A two-dimensional donor in a disc with a magnetic field and a Robin wall: Temple and Lehmann bounds

In effective atomic units, H = ½(−i∇ + A)² − 1/r acts in the 2D continuum region r < 2, with ∂ψ/∂r = −ψ at r = 2. The vector potential A_φ = ½r describes a uniform field B = 1. States go as e^(imφ). Enclose E, the lowest level with m = 0. Levels are counted within that sector.

Bounds, including intermediate ones, are rounded outwards (lower ones down, upper ones up). Gaps and percentages come from the printed numbers.

If E < ρ ≤ E₂, the second level, then (H − E)(H − ρ) ≥ 0. That gives Temple's E ≥ ⟨H⟩ − variance/(ρ − ⟨H⟩) whenever ⟨H⟩ < ρ. Here ½(m/r + A_φ)² = 0.125r². A polynomial with one node whose local energy Hψ/ψ is proved to exceed 0.7 shows that E₂ does too. Take ρ = 0.7.

Put r = 2x and write the radial function as f(x). On 0 < x < 1,
  Hf = [−x f″ − f′ − (4 − 4x³)f]/(8x).
The measure is x dx, and f needs f′(1) = −2f(1). In two dimensions ⟨H²⟩ diverges without the cusp f′(0) = −4f(0), so that is imposed too. The first three basis functions are
  f₁ = 2 − 8x + 5x²,  Hf₁ = 3/2 − (5/2)x + x² − 4x³ + (5/2)x⁴
  f₂ = 5x² − 4x³,  Hf₂ = −5/2 + 2x + 2x² + (5/2)x⁴ − 2x⁵
  f₃ = 6x³ − 5x⁴,  Hf₃ = −(27/4)x + 7x² + (5/2)x³ + 3x⁵ − (5/2)x⁶
i, j | ⟨fᵢ, fⱼ⟩ | ⟨fᵢ, Hfⱼ⟩ | ⟨Hfᵢ, Hfⱼ⟩
1, 1 | 1/2 | 599/1680 | 1949/5040
1, 2 | −16/35 | −1523/5040 | −1277/2640
2, 2 | 19/42 | 1037/5040 | 10291/13860
1, 3 | −47/120 | −739/2520 | −30127/55440
2, 3 | 193/504 | 377/1540 | 396713/480480
3, 3 | 1/3 | 8231/27720 | 1032001/960960

Alone, f₁ has ⟨H⟩ = 599/840 ≈ 0.71, which isn't below 0.7, so it gives no lower bound.
The 2×2 secular equation 54648ε² + 38448ε − 57005 = 0 has roots −1.4320 and 0.72845 (rounded up), so E ≤ −1.4320. Lehmann's vector, which maximizes the Temple bound, is near
  f = 3f₁ + 2f₂ = 6 − 24x + 25x² − 8x³,
  Hf = −1/2 − (7/2)x + 7x² − 12x³ + (25/2)x⁴ − 4x⁵,
with ⟨H⟩ = 2045/4152 ≈ 0.493 and variance 0.5413. Subtracting 0.5413/0.207 ≈ 2.61 gives E ≥ −2.12.
The 3×3 secular equation ε³ − 3.67089ε² − 7.49370ε + 6.79384 ≈ 0 has roots −1.9518, 0.70828 and 4.9145 (rounded up), so E ≤ −1.9518. Lehmann's vector is near
  f = 6f₁ + 7f₂ − 2f₃ = 12 − 48x + 65x² − 40x³ + 10x⁴,
  Hf = −17/2 + (25/2)x + 6x² − 29x³ + (65/2)x⁴ − 20x⁵ + 5x⁶,
with ⟨H⟩ = −60673/98560 ≈ −0.616 and variance 1.810. Subtracting 1.810/1.316 ≈ 1.375 gives E ≥ −2.00.

More polynomials close the gap, which is given relative to Δ = E₂ − E ≈ 2.67:
functions | Ritz upper | Temple with Ritz's vector | Lehmann lower | gap/Δ | seconds
1 | 0.72 | no bound | no bound | – | 0.002
2 | −1.43 | −3.01 | −2.11 | 0.25 | 0.003
3 | −1.951 | −2.005 | −1.992 | 0.015 | 0.007
4 | −1.9615 | −1.9640 | −1.9639 | 9.0e-4 | 0.005
6 | −1.9618323 | −1.9618353 | −1.9618350 | 1.0e-6 | 0.007
8 | −1.9618324693 | −1.9618324710 | −1.9618324707 | 5.2e-10 | 0.01

At ρ = 0.7, raising the lower bound from −1.992 to −1.9618324707 closes 74% of the 3-function gap.

Local-energy bounds on the same level as the outer wall moves:
outer wall's r | lower | upper
1.4 | −2.0153 | −2.0152
1.8 | −1.9695 | −1.9694
2 | −1.9619 | −1.9618
2.6 | −1.9558 | −1.9557
Enlarging the cavity from 1.4 to 1.8 raises the level, which couldn't happen with ψ = 0 on that wall.